# Second-order perturbation theory made rigorous with dressed annihilators: one C–H σ bond and one lone pair of adenine with its C4–H13 bond stretched to 1.20 Å

Adenine (C₅H₅N₅, SMILES Nc1ncnc2[nH]cnc12, with its heavy atoms numbered from the left), with its C4–H13 bond stretched from 1.08 to 1.20 Å. We keep 4 electrons in 3 localized RHF/6-31G orbitals, and freeze the other 66. Filled in the mean field: 1 = σ(C4–H13), 2 = sp(N5). Empty: 3 = σ*(C4–H13).

H = Σ h_pq E_pq + ½ Σ (pq|rs) (E_pq E_rs − δ_qr E_ps), where E_pq = a†_p↑ a_q↑ + a†_p↓ a_q↓. It is defined by these rounded integrals, in units of 10 millihartree, with h_pq = h_qp and (pq|rs) = (qp|rs) = (rs|pq). Any others are zero.
h11 = −187, h22 = −181, h33 = −109, h12 = −4, h13 = −9, h23 = 1
(11|11) = 67, (11|22) = 27, (11|33) = 62, (22|22) = 74, (22|33) = 27, (33|33) = 63
(13|13) = 16, (23|23) = 1
(11|12) = −1, (11|13) = 2, (11|23) = 2, (22|12) = 1, (22|13) = 4, (22|23) = −4, (33|12) = −1, (33|23) = 2
(12|13) = 1, (13|23) = −1

Proved bounds are rounded outwards, and the gaps between them come from the printed numbers. Means, estimates and other approximate numbers below are rounded one at a time, so a list of them can miss its exact total in the last digit, and one that shows as zero may just be small.

The aim is to bound the lowest energy E of 4 electrons from below. The plan, which follows Hastings, is to square operators that annihilate the ground state to first order in the repulsion. Write E12 for E_pq with p = 1 and q = 2, n1 = E11, T12 = E12 + E21, a1 = a_1↑ and |A|² = A†A.

## Normal order about the mean field

The mean-field determinant Φ = |220⟩ has the energy −487, which is worked out below. Let i and j run over its filled orbitals and a and b over its empty ones, and count holes and excited electrons by x1 = 2 − n1, x2 = 2 − n2 and x3 = n3. Then
H = −487 + F + V + V† + W,
where V = ½ Σ (ia|jb) E_ai E_bj excites two electrons:
V = 8 E31² − E31E32 + 0.5 E32²
W is the rest of the repulsion, written with operators X_pq (p ≤ q) that give zero on Φ: the de-excitations E_ia, the T_ij and T_ab, and δn_p, which is n_p less its value in Φ. It is Σ (pq|rs) X_pq† X_rs, with a factor ½ on each term in which neither X is a de-excitation. That leaves a one-electron operator F. It is the Fock operator, measured from Φ,
66 x1 + 53 x2 + 52 x3 − 4 T12 + T13
less the self-repulsion that W gives to a single hole or excited electron, which is ½ Σ_k (ik|kj) or ½ Σ_c (ac|cb), summed over the orbitals on its own side:
F = 32.5 x1 + 16 x2 + 20.5 x3 − 4 T12 + T13

## A trial state

H is small enough to diagonalize numerically, so we use the ground state and its energy to choose a short trial state, allowing up to seven configurations and 26 determinants in all. For an upper bound, mix these configurations, where |↑2↓⟩ means a†_1↑ a†_2↑ a†_2↓ a†_3↓ acting on the vacuum, and so on:
φ1 = |220⟩
φ2 = |022⟩
φ3 = |↑2↓⟩ − |↓2↑⟩
The determinant |220⟩ has the energy −2·187 − 2·181 + 67 + 74 + 4·27 = −487. By the Slater–Condon rules, the lower triangle of ⟨φi|H + 487|φj⟩ is
φ1: 0
φ2: 16, 150
φ3: 2, −2, 176
Take ψ = 100 φ1 − 11 φ2 − φ3. Then ⟨ψ|H + 487|ψ⟩ = −17318 and ⟨ψ|ψ⟩ = 10123, so E ≤ −487 − 17318/10123 ≤ −488.71.

For comparison, second-order perturbation theory lowers the energy by Σ (ia|jb)(2 (ia|jb) − (ib|ja))/(ε_a + ε_b − ε_i − ε_j). With the diagonal of the Fock matrix as ε, and one term for each set of orbitals, that is 256/236 + 2/223 + 1/210 ≈ 1.10. It is an estimate, and not a bound in either direction.

## Dropping the rest of the repulsion

W gives zero on Φ, so dropping it costs nothing at first order. But it has to be nonnegative, and the factor ½, or the rounding of the integrals, can spoil that. Here T12² has the coefficient 0, |E13|² has 16 and each of their cross terms 1, whose square is more than the product. Add a little of some |X|², and pay for that out of F, using |E_ia|² ≤ x_i + x_a, δn_p² ≤ 2 x_p, and T_pq² ≤ 2 x_p + 2 x_q for two filled or two empty orbitals. Where W has some to spare, it can give to F instead, because an integer q has q² ≥ ±q. We tune these amounts numerically for the best bound, together with the weights of the squares in the next section.

Since the δn add up to zero, δn3 can be eliminated, and an exact Cholesky factorization of the coefficients then shows that
W + 0.3 T12² + 0.2|E23|² − δn1² − 1.5 δn3² ≥ 0.
The terms after W are at most −0.4 x1 + 0.8 x2 − 1.3 x3, which comes out of F.

## Dressing the annihilators

To first order the ground state is (1 − ½ Σ t_iajb E_ai E_bj) Φ, for some amplitudes t. To that order it is annihilated by a_a + θ_a and by a_i† + θ_i, where
θ_a = Σ t_iajb a_i E_bj (summed over i, j, b) and θ_i = −Σ t_iajb a_a† E_bj (summed over a, j, b).
Square each of these with a weight w_p, and add its partner w_p |θ_p†|², and the same for spin down. The squares contain w_p x_p, which comes out of F. Their cross terms add up to exactly V + V† if
t_iajb = (ia|jb)/(w_i + w_a + w_j + w_b).
What remains is the anticommutator w_p (θ†θ + θθ†), in which the partner has cancelled the terms with six fermion operators. To bound it, expand θ = Σ c_m m, where each m is a different product of three operators that create holes or excited electrons. Each m†m + mm† is at most 1. If m and m′ have no factor in common, m† anticommutes with m′. If they share one or two factors, their cross terms are at most ½ |c c′| or |c c′| times the number of holes and excited electrons in the spin orbitals that they don't share.

The constants add up to the second-order formula with w_a in place of ε_a and −w_i in place of ε_i, so the weights should be as large as F allows. Its coefficients of x, after paying for W, are (32.9, 15.2, 21.8). There are as many holes as excited electrons, so a chemical potential can move any amount from one side to the other. Only the sums w_i + w_a matter, and the tightest limit is about w2 + w3 ≤ 37. It can be worth exceeding a limit, but then the leftover one-electron operator goes negative, and that is paid for below. To avoid that, some must also be kept back for the cross terms, and a term b T_pq between two filled or two empty orbitals needs the amounts kept back from them to have a product of about b² or more. We alternate between tuning and adjusting what is kept back for the cross terms, and stop after three adjustments. Tuning the weights numerically, together with the changes to W, gives
w1 = 38, w2 = 9, w3 = 9
The second-order formula then gives 256/94 + 2/65 + 1/36 ≈ 2.78.
With Σ for the sum over the two spins, and rounding up,
θ1 = −(16/94) a3†E31 + (1/65) a3†E32
38 Σ (θ1†θ1 + θ1θ1†) ≤ 2.22 + 0.1 x1 + 0.1 x2
θ2 = (1/65) a3†E31 − (1/36) a3†E32
9 Σ (θ2†θ2 + θ2θ2†) ≤ 0.02 + 0.01 x1 + 0.01 x2
θ3 = (16/94) a1E31 − (1/65) a1E32 − (1/65) a2E31 + (1/36) a2E32
9 Σ (θ3†θ3 + θ3θ3†) ≤ 0.55 + 0.1 x1 + 0.1 x2

Subtracting all this leaves the one-electron operator
−5.31 x1 + 5.99 x2 + 12.8 x3 − 4 T12 + T13
It is zero in Φ. Filling the lowest eigenvectors of its matrix, with their eigenvalues bounded in exact arithmetic, shows that it is never below −0.3. Hence
E ≥ −487 − 2.22 − 0.02 − 0.55 − 0.3 = −490.09

The lower bound is at most 1.38 below the upper bound. Evaluating each nonnegative part in ψ shows where that slack lies.

| part | slack |
| --- | --- |
| the squares of the dressed operators | 0.40 |
| their partners | 0.03 |
| the bounds on the anticommutators | 0.01 |
| the dropped W, and the bounds on the terms added to it | 0.48 |
| the leftover one-electron operator | 0.45 |
| rounding of the total and of the rows above | 0.01 |

## Dressing the de-excitations too

The squares would vanish on the ground state, to first order, if their amplitudes were right. But moving the pair from 1 to 3 has t ≈ 0.17, against 0.11 in ψ, because its denominator is too small. The dropped W contains (ia|ia) |E_ia|², which repels the state in which both electrons have moved from i to a. So keep a part k |E_ia|² back from W, and dress it as well. Between the occupations (2, 0) and (0, 2) of i and a, |E_ia|² + t (E_ai² + E_ia²) + 2t² is at least the square 2 (t, 1)ᵀ(t, 1), and elsewhere it is nonnegative. That adds 2k to the denominator D = 2 w_i + 2 w_a of this one amplitude. If all of K = (ia|ia) could be kept, the gain would be K²/D − K²/(D + 2K).

| i → a | K | D | estimated gain |
| --- | --- | --- | --- |
| 1 → 3 | 16 | 94 | 0.69 |
| 2 → 3 | 1 | 36 | 0.00 |

But the more is kept, the more it costs to keep the rest of W nonnegative. In this step we consider only the de-excitations whose estimated gains are over 8% of the largest, and at most the first four of those. Try it for 1 → 3. Tuning everything again gives k = 11.5 for 1 → 3.

Since the δn add up to zero, δn3 can be eliminated, and an exact Cholesky factorization of the coefficients then shows that
W − 11.5|E13|² + 0.8 T12² + 0.4|E23|² − 0.8 δn2² − 1.2 δn3² − 0.8(δn1 + δn3)² ≥ 0.
Use (δn1 + δn3)² ≥ −x1 + x3. Apart from those kept back, the terms after W are at most 2.4 x1 + 1.2 x2 − 1.6 x3, which comes out of F.

The weights from the same tuning are
w1 = 34, w2 = 9.8, w3 = 9.8
for which the second-order formula gives 256/110.6 + 2/63.4 + 1/39.2 ≈ 2.37.
With the new denominators in the θ,
34 Σ (θ1†θ1 + θ1θ1†) ≤ 1.45 + 0.08 x1 + 0.08 x2
9.8 Σ (θ2†θ2 + θ2θ2†) ≤ 0.02 + 0.01 x1 + 0.01 x2
9.8 Σ (θ3†θ3 + θ3θ3†) ≤ 0.44 + 0.1 x1 + 0.1 x2
11.5 (|E13|² + (16/110.6)(E31² + E13²)) ≥ −0.49

Subtracting all this leaves the one-electron operator
−4.09 x1 + 4.81 x2 + 12.3 x3 − 4 T12 + T13
It is zero in Φ. Filling the lowest eigenvectors of its matrix, with their eigenvalues bounded in exact arithmetic, shows that it is never below −0.27. Hence
E ≥ −487 − 1.45 − 0.02 − 0.44 − 0.49 − 0.27 = −489.67

The lower bound is at most 0.96 below the upper bound. Evaluating each nonnegative part in ψ shows where that slack lies.

| part | slack |
| --- | --- |
| the squares of the dressed operators | 0.17 |
| their partners | 0.02 |
| the bounds on the anticommutators | 0.03 |
| the dressed E13 | 0.05 |
| the dropped W, and the bounds on the terms added to it | 0.26 |
| the leftover one-electron operator | 0.43 |

## Result

So −489.67 ≤ E ≤ −488.71 is proved for this Hamiltonian. The window is 0.96 wide (about 9.6 millihartree), against the 1.71 by which the upper bound lies below the mean-field determinant. Diagonalizing in floating point gives E ≈ −488.75, which isn't part of the proof.

# The same method for one C–H σ bond and one lone pair of adenine with its C4–H13 bond stretched to 1.60 Å

Adenine (C₅H₅N₅, SMILES Nc1ncnc2[nH]cnc12, with its heavy atoms numbered from the left), with its C4–H13 bond stretched from 1.08 to 1.60 Å. We keep 4 electrons in 3 localized RHF/6-31G orbitals, and freeze the other 66. Filled in the mean field: 1 = σ(C4–H13), 2 = sp(N5). Empty: 3 = σ*(C4–H13).

H = Σ h_pq E_pq + ½ Σ (pq|rs) (E_pq E_rs − δ_qr E_ps), where E_pq = a†_p↑ a_q↑ + a†_p↓ a_q↓. It is defined by these rounded integrals, in units of 10 millihartree, with h_pq = h_qp and (pq|rs) = (qp|rs) = (rs|pq). Any others are zero.
h11 = −160, h22 = −178, h33 = −117, h12 = −5, h13 = −11, h23 = 3
(11|11) = 56, (11|22) = 26, (11|33) = 54, (22|22) = 74, (22|33) = 26, (33|33) = 57
(13|13) = 17, (23|23) = 1
(11|12) = −1, (11|13) = 2, (11|23) = 2, (22|12) = 1, (22|13) = 4, (22|23) = −5, (33|12) = −1, (33|23) = 2
(12|13) = 1, (13|23) = −1

The aim is to bound the lowest energy E of 4 electrons from below.

## Normal order about the mean field

The mean-field determinant Φ = |220⟩ has the energy −442, which is worked out below. Let i and j run over its filled orbitals and a and b over its empty ones, and count holes and excited electrons by x1 = 2 − n1, x2 = 2 − n2 and x3 = n3. Then
H = −442 + F + V + V† + W,
where V = ½ Σ (ia|jb) E_ai E_bj excites two electrons:
V = 8.5 E31² − E31E32 + 0.5 E32²
W is the rest of the repulsion, written with operators X_pq (p ≤ q) that give zero on Φ: the de-excitations E_ia, the T_ij and T_ab, and δn_p, which is n_p less its value in Φ. That leaves a one-electron operator F. It is the Fock operator, measured from Φ,
52 x1 + 52 x2 + 25 x3 − 5 T12 − T13 + T23
less the self-repulsion that W gives to a single hole or excited electron, which is ½ Σ_k (ik|kj) or ½ Σ_c (ac|cb), summed over the orbitals on its own side:
F = 24 x1 + 15 x2 − 3.5 x3 − 5 T12 − T13 + T23

## A trial state

H is small enough to diagonalize numerically, so we use the ground state and its energy to choose a short trial state, allowing up to seven configurations and 26 determinants in all. For an upper bound, mix these configurations, where |↑↓2⟩ means a†_1↑ a†_2↓ a†_3↑ a†_3↓ acting on the vacuum, and so on:
φ1 = |220⟩
φ2 = |022⟩
φ3 = |↑↓2⟩ − |↓↑2⟩
φ4 = |2↑↓⟩ − |2↓↑⟩
The determinant |220⟩ has the energy −2·160 − 2·178 + 56 + 74 + 4·26 = −442. By the Slater–Condon rules, the lower triangle of ⟨φi|H + 442|φj⟩ is
φ1: 0
φ2: 17, 85
φ3: 2, −10, 190
φ4: 2, −2, 10, 106
Take ψ = 50 φ1 − 10 φ2 − φ3 − φ4. Then ⟨ψ|H + 442|ψ⟩ = −8824 and ⟨ψ|ψ⟩ = 2604, so E ≤ −442 − 8824/2604 ≤ −445.38.

For comparison, second-order perturbation theory lowers the energy by Σ (ia|jb)(2 (ia|jb) − (ib|ja))/(ε_a + ε_b − ε_i − ε_j). With the diagonal of the Fock matrix as ε, and one term for each set of orbitals, that is 289/154 + 2/154 + 1/154 ≈ 1.90.

## Dropping the rest of the repulsion

W gives zero on Φ, so dropping it costs nothing at first order. But it has to be nonnegative, and the factor ½, or the rounding of the integrals, can spoil that. Here T12² has the coefficient 0, |E13|² has 17 and each of their cross terms 1, whose square is more than the product. Add a little of some |X|², and pay for that out of F, using |E_ia|² ≤ x_i + x_a, δn_p² ≤ 2 x_p, and T_pq² ≤ 2 x_p + 2 x_q for two filled or two empty orbitals. Where W has some to spare, it can give to F instead, because an integer q has q² ≥ ±q.

Since the δn add up to zero, δn3 can be eliminated, and an exact Cholesky factorization of the coefficients then shows that
W + 0.3 T12² + 1.3|E23|² − 0.3 δn1² − 5.9 δn2² − 1.8 δn3² − 5.9(δn1 + δn3)² ≥ 0.
Use (δn1 + δn3)² ≥ −x1 + x3. The terms after W are at most 6.2 x1 − 4 x2 − 6.4 x3, which comes out of F.

## Dressing the annihilators

The constants add up to the second-order formula with w_a in place of ε_a and −w_i in place of ε_i, so the weights should be as large as F allows. Its coefficients of x, after paying for W, are (17.8, 19, 2.9). Only the sums w_i + w_a matter, and the tightest limit is about w1 + w3 ≤ 20.7. It can be worth exceeding a limit, but then the leftover one-electron operator goes negative, and that is paid for below. Tuning the weights numerically, together with the changes to W, gives
w1 = 15, w2 = 1.4, w3 = 1.4
The second-order formula then gives 289/32.8 + 2/19.2 + 1/5.6 ≈ 9.09.
With Σ for the sum over the two spins, and rounding up,
θ1 = −(17/32.8) a3†E31 + (1/19.2) a3†E32
15 Σ (θ1†θ1 + θ1θ1†) ≤ 8.15 + 0.41 x1 + 0.41 x2
θ2 = (1/19.2) a3†E31 − (1/5.6) a3†E32
1.4 Σ (θ2†θ2 + θ2θ2†) ≤ 0.1 + 0.02 x1 + 0.02 x2
θ3 = (17/32.8) a1E31 − (1/19.2) a1E32 − (1/19.2) a2E31 + (1/5.6) a2E32
1.4 Σ (θ3†θ3 + θ3θ3†) ≤ 0.86 + 0.24 x1 + 0.24 x2

Subtracting all this leaves the one-electron operator
2.13 x1 + 16.93 x2 + 1.5 x3 − 5 T12 − T13 + T23
It is zero in Φ. Filling the lowest eigenvectors of its matrix, with their eigenvalues bounded in exact arithmetic, shows that it is never below −1.2. Hence
E ≥ −442 − 8.15 − 0.1 − 0.86 − 1.2 = −452.31

The lower bound is at most 6.93 below the upper bound.

| part | slack |
| --- | --- |
| the squares of the dressed operators | 3.40 |
| their partners | 0.35 |
| the bounds on the anticommutators | 0.08 |
| the dropped W, and the bounds on the terms added to it | 1.73 |
| the leftover one-electron operator | 1.36 |
| rounding of the total and of the rows above | 0.01 |

## Dressing the de-excitations too

The squares would vanish on the ground state, to first order, if their amplitudes were right. But moving the pair from 1 to 3 has t ≈ 0.52, against 0.20 in ψ, because its denominator is too small. So keep a part k |E_ia|² back from W, and dress it as well.

| i → a | K | D | estimated gain |
| --- | --- | --- | --- |
| 1 → 3 | 17 | 32.8 | 4.48 |
| 2 → 3 | 1 | 5.6 | 0.05 |

Try it for 1 → 3. Tuning everything again gives k = 12.8 for 1 → 3.

Since the δn add up to zero, δn3 can be eliminated, and an exact Cholesky factorization of the coefficients then shows that
W − 12.8|E13|² + 0.9 T12² + 2.1|E23|² − 10 δn2² − 0.9 δn3² − 10(δn1 + δn3)² ≥ 0.
Use (δn1 + δn3)² ≥ −x1 + x3. Apart from those kept back, the terms after W are at most 11.8 x1 − 6.1 x2 − 8.8 x3, which comes out of F.

The weights from the same tuning are
w1 = 10, w2 = 2.3, w3 = 2.3
for which the second-order formula gives 289/50.2 + 2/16.9 + 1/9.2 ≈ 5.98.
With the new denominators in the θ,
10 Σ (θ1†θ1 + θ1θ1†) ≤ 2.37 + 0.21 x1 + 0.21 x2
2.3 Σ (θ2†θ2 + θ2θ2†) ≤ 0.08 + 0.02 x1 + 0.02 x2
2.3 Σ (θ3†θ3 + θ3θ3†) ≤ 0.62 + 0.22 x1 + 0.22 x2
12.8 (|E13|² + (17/50.2)(E31² + E13²)) ≥ −2.94

Subtracting all this leaves the one-electron operator
1.75 x1 + 18.35 x2 + 3 x3 − 5 T12 − T13 + T23
It is zero in Φ. Filling the lowest eigenvectors of its matrix, with their eigenvalues bounded in exact arithmetic, shows that it is never below −0.85. Hence
E ≥ −442 − 2.37 − 0.08 − 0.62 − 2.94 − 0.85 = −448.86

The lower bound is at most 3.48 below the upper bound.

| part | slack |
| --- | --- |
| the squares of the dressed operators | 0.61 |
| their partners | 0.11 |
| the bounds on the anticommutators | 0.06 |
| the dressed E13 | 0.60 |
| the dropped W, and the bounds on the terms added to it | 0.98 |
| the leftover one-electron operator | 1.10 |
| rounding of the total and of the rows above | 0.02 |

## Result

So −448.86 ≤ E ≤ −445.38 is proved for this Hamiltonian. The window is 3.48 wide (about 35 millihartree), against the 3.38 by which the upper bound lies below the mean-field determinant. Diagonalizing in floating point gives E ≈ −445.40, which isn't part of the proof.

# The same method for one C–H σ bond and one lone pair of adenine with its C4–H13 bond stretched to 2.25 Å

Adenine (C₅H₅N₅, SMILES Nc1ncnc2[nH]cnc12, with its heavy atoms numbered from the left), with its C4–H13 bond stretched from 1.08 to 2.25 Å. We keep 4 electrons in 3 localized RHF/6-31G orbitals, and freeze the other 66. Filled in the mean field: 1 = σ(C4–H13), 2 = sp(N5). Empty: 3 = σ*(C4–H13).

H = Σ h_pq E_pq + ½ Σ (pq|rs) (E_pq E_rs − δ_qr E_ps), where E_pq = a†_p↑ a_q↑ + a†_p↓ a_q↓. It is defined by these rounded integrals, in units of 10 millihartree, with h_pq = h_qp and (pq|rs) = (qp|rs) = (rs|pq). Any others are zero.
h11 = −132, h22 = −174, h33 = −114, h12 = −6, h13 = −13, h23 = 5
(11|11) = 46, (11|22) = 23, (11|33) = 46, (22|22) = 73, (22|33) = 26, (33|33) = 48
(13|13) = 17, (23|23) = 2
(11|13) = 2, (11|23) = 2, (22|12) = 1, (22|13) = 6, (22|23) = −7, (33|13) = 2, (33|23) = 2
(12|13) = 2, (13|23) = −1

The aim is to bound the lowest energy E of 4 electrons from below.

## Normal order about the mean field

The mean-field determinant Φ = |220⟩ has the energy −401, which is worked out below. Let i and j run over its filled orbitals and a and b over its empty ones, and count holes and excited electrons by x1 = 2 − n1, x2 = 2 − n2 and x3 = n3. Then
H = −401 + F + V + V† + W,
where V = ½ Σ (ia|jb) E_ai E_bj excites two electrons:
V = 8.5 E31² − E31E32 + E32²
W is the rest of the repulsion, written with operators X_pq (p ≤ q) that give zero on Φ: the de-excitations E_ia, the T_ij and T_ab, and δn_p, which is n_p less its value in Φ. That leaves a one-electron operator F. It is the Fock operator, measured from Φ,
40 x1 + 55 x2 + 11 x3 − 5 T12 + T13
less the self-repulsion that W gives to a single hole or excited electron, which is ½ Σ_k (ik|kj) or ½ Σ_c (ac|cb), summed over the orbitals on its own side:
F = 17 x1 + 18.5 x2 − 13 x3 − 4.5 T12 + T13

## A trial state

H is small enough to diagonalize numerically, so we use the ground state and its energy to choose a short trial state, allowing up to seven configurations and 26 determinants in all. For an upper bound, mix these configurations, where |↑↓2⟩ means a†_1↑ a†_2↓ a†_3↑ a†_3↓ acting on the vacuum, and so on:
φ1 = |220⟩
φ2 = |022⟩
φ3 = |↑↓2⟩ − |↓↑2⟩
φ4 = |202⟩
The determinant |220⟩ has the energy −2·132 − 2·174 + 46 + 73 + 4·23 = −401. By the Slater–Condon rules, the lower triangle of ⟨φi|H + 401|φj⟩ is
φ1: 0
φ2: 17, 46
φ3: 2, −8, 126
φ4: 2, 0, −10, 153
Take ψ = 50 φ1 − 17 φ2 − 2 φ3 − φ4. Then ⟨ψ|H + 401|ψ⟩ = −16133 and ⟨ψ|ψ⟩ = 2798, so E ≤ −401 − 16133/2798 ≤ −406.76.

For comparison, second-order perturbation theory lowers the energy by Σ (ia|jb)(2 (ia|jb) − (ib|ja))/(ε_a + ε_b − ε_i − ε_j). With the diagonal of the Fock matrix as ε, and one term for each set of orbitals, that is 289/102 + 2/117 + 4/132 ≈ 2.88.

## Dropping the rest of the repulsion

W gives zero on Φ, so dropping it costs nothing at first order. But it has to be nonnegative, and the factor ½, or the rounding of the integrals, can spoil that. Here T12² has the coefficient 0, |E13|² has 17 and each of their cross terms 2, whose square is more than the product. Add a little of some |X|², and pay for that out of F, using |E_ia|² ≤ x_i + x_a, δn_p² ≤ 2 x_p, and T_pq² ≤ 2 x_p + 2 x_q for two filled or two empty orbitals. Where W has some to spare, it can give to F instead, because an integer q has q² ≥ ±q.

Since the δn add up to zero, δn3 can be eliminated, and an exact Cholesky factorization of the coefficients then shows that
W + 0.4 T12² + 1.1|E23|² − 0.8 δn1² − 2.4 δn2² − 2.4(δn1 + δn3)² ≥ 0.
Use (δn1 + δn3)² ≥ −x1 + x3. The terms after W are at most 2.4 x1 − 0.5 x2 − 1.3 x3, which comes out of F.

## Dressing the annihilators

The constants add up to the second-order formula with w_a in place of ε_a and −w_i in place of ε_i, so the weights should be as large as F allows. Its coefficients of x, after paying for W, are (14.6, 19, −11.7). Only the sums w_i + w_a matter, and the tightest limit is about w1 + w3 ≤ 2.9. It can be worth exceeding a limit, but then the leftover one-electron operator goes negative, and that is paid for below. Tuning the weights numerically, together with the changes to W, gives
w1 = 7.6, w2 = 1.5, w3 = 1.5
The second-order formula then gives 289/18.2 + 2/12.1 + 4/6 ≈ 16.71.
With Σ for the sum over the two spins, and rounding up,
θ1 = −(17/18.2) a3†E31 + (1/12.1) a3†E32
7.6 Σ (θ1†θ1 + θ1θ1†) ≤ 13.37 + 0.59 x1 + 0.59 x2
θ2 = (1/12.1) a3†E31 − (2/6) a3†E32
1.5 Σ (θ2†θ2 + θ2θ2†) ≤ 0.36 + 0.05 x1 + 0.05 x2
θ3 = (17/18.2) a1E31 − (1/12.1) a1E32 − (1/12.1) a2E31 + (2/6) a2E32
1.5 Σ (θ3†θ3 + θ3θ3†) ≤ 3 + 0.8 x1 + 0.8 x2

Subtracting all this leaves the one-electron operator
5.56 x1 + 16.06 x2 − 13.2 x3 − 4.5 T12 + T13
It is zero in Φ. Filling the lowest eigenvectors of its matrix, with their eigenvalues bounded in exact arithmetic, shows that it is never below −18.8. Hence
E ≥ −401 − 13.37 − 0.36 − 3 − 18.8 = −436.53

The lower bound is at most 29.77 below the upper bound.

| part | slack |
| --- | --- |
| the squares of the dressed operators | 6.30 |
| their partners | 1.72 |
| the bounds on the anticommutators | 0.39 |
| the dropped W, and the bounds on the terms added to it | 4.38 |
| the leftover one-electron operator | 16.98 |

## Dressing the de-excitations too

The squares would vanish on the ground state, to first order, if their amplitudes were right. But moving the pair from 1 to 3 has t ≈ 0.93, against 0.34 in ψ, because its denominator is too small. So keep a part k |E_ia|² back from W, and dress it as well.

| i → a | K | D | estimated gain |
| --- | --- | --- | --- |
| 1 → 3 | 17 | 18.2 | 10.34 |
| 2 → 3 | 2 | 6 | 0.27 |

Try it for 1 → 3. Tuning everything again gives k = 12.1 for 1 → 3.

Since the δn add up to zero, δn3 can be eliminated, and an exact Cholesky factorization of the coefficients then shows that
W − 12.1|E13|² + 0.9 T12² + 1.4|E23|² − 0.7 δn1² − 4.2 δn2² − 4.2(δn1 + δn3)² ≥ 0.
Use (δn1 + δn3)² ≥ −x1 + x3. Apart from those kept back, the terms after W are at most 5.3 x1 − x2 − 2.8 x3, which comes out of F.

The weights from the same tuning are
w1 = 0.1, w2 = 3, w3 = 0.1
for which the second-order formula gives 289/24.6 + 2/3.3 + 4/6.2 ≈ 13.00.
With the new denominators in the θ,
0.1 Σ (θ1†θ1 + θ1θ1†) ≤ 0.12 + 0.03 x1 + 0.03 x2
3 Σ (θ2†θ2 + θ2θ2†) ≤ 1.18 + 0.3 x1 + 0.3 x2
0.1 Σ (θ3†θ3 + θ3θ3†) ≤ 0.16 + 0.1 x1 + 0.1 x2
12.1 (|E13|² + (17/24.6)(E31² + E13²)) ≥ −11.56

Subtracting all this leaves the one-electron operator
11.17 x1 + 16.07 x2 − 10.3 x3 − 4.5 T12 + T13
It is zero in Φ. Filling the lowest eigenvectors of its matrix, with their eigenvalues bounded in exact arithmetic, shows that it is never below −4.31. Hence
E ≥ −401 − 0.12 − 1.18 − 0.16 − 11.56 − 4.31 = −418.33

The lower bound is at most 11.57 below the upper bound.

| part | slack |
| --- | --- |
| the squares of the dressed operators | 0.96 |
| their partners | 0.10 |
| the bounds on the anticommutators | 0.17 |
| the dressed E13 | 3.93 |
| the dropped W, and the bounds on the terms added to it | 2.13 |
| the leftover one-electron operator | 4.28 |

## Result

So −418.33 ≤ E ≤ −406.76 is proved for this Hamiltonian. The window is 11.57 wide (about 116 millihartree), against the 5.76 by which the upper bound lies below the mean-field determinant. Diagonalizing in floating point gives E ≈ −406.79, which isn't part of the proof.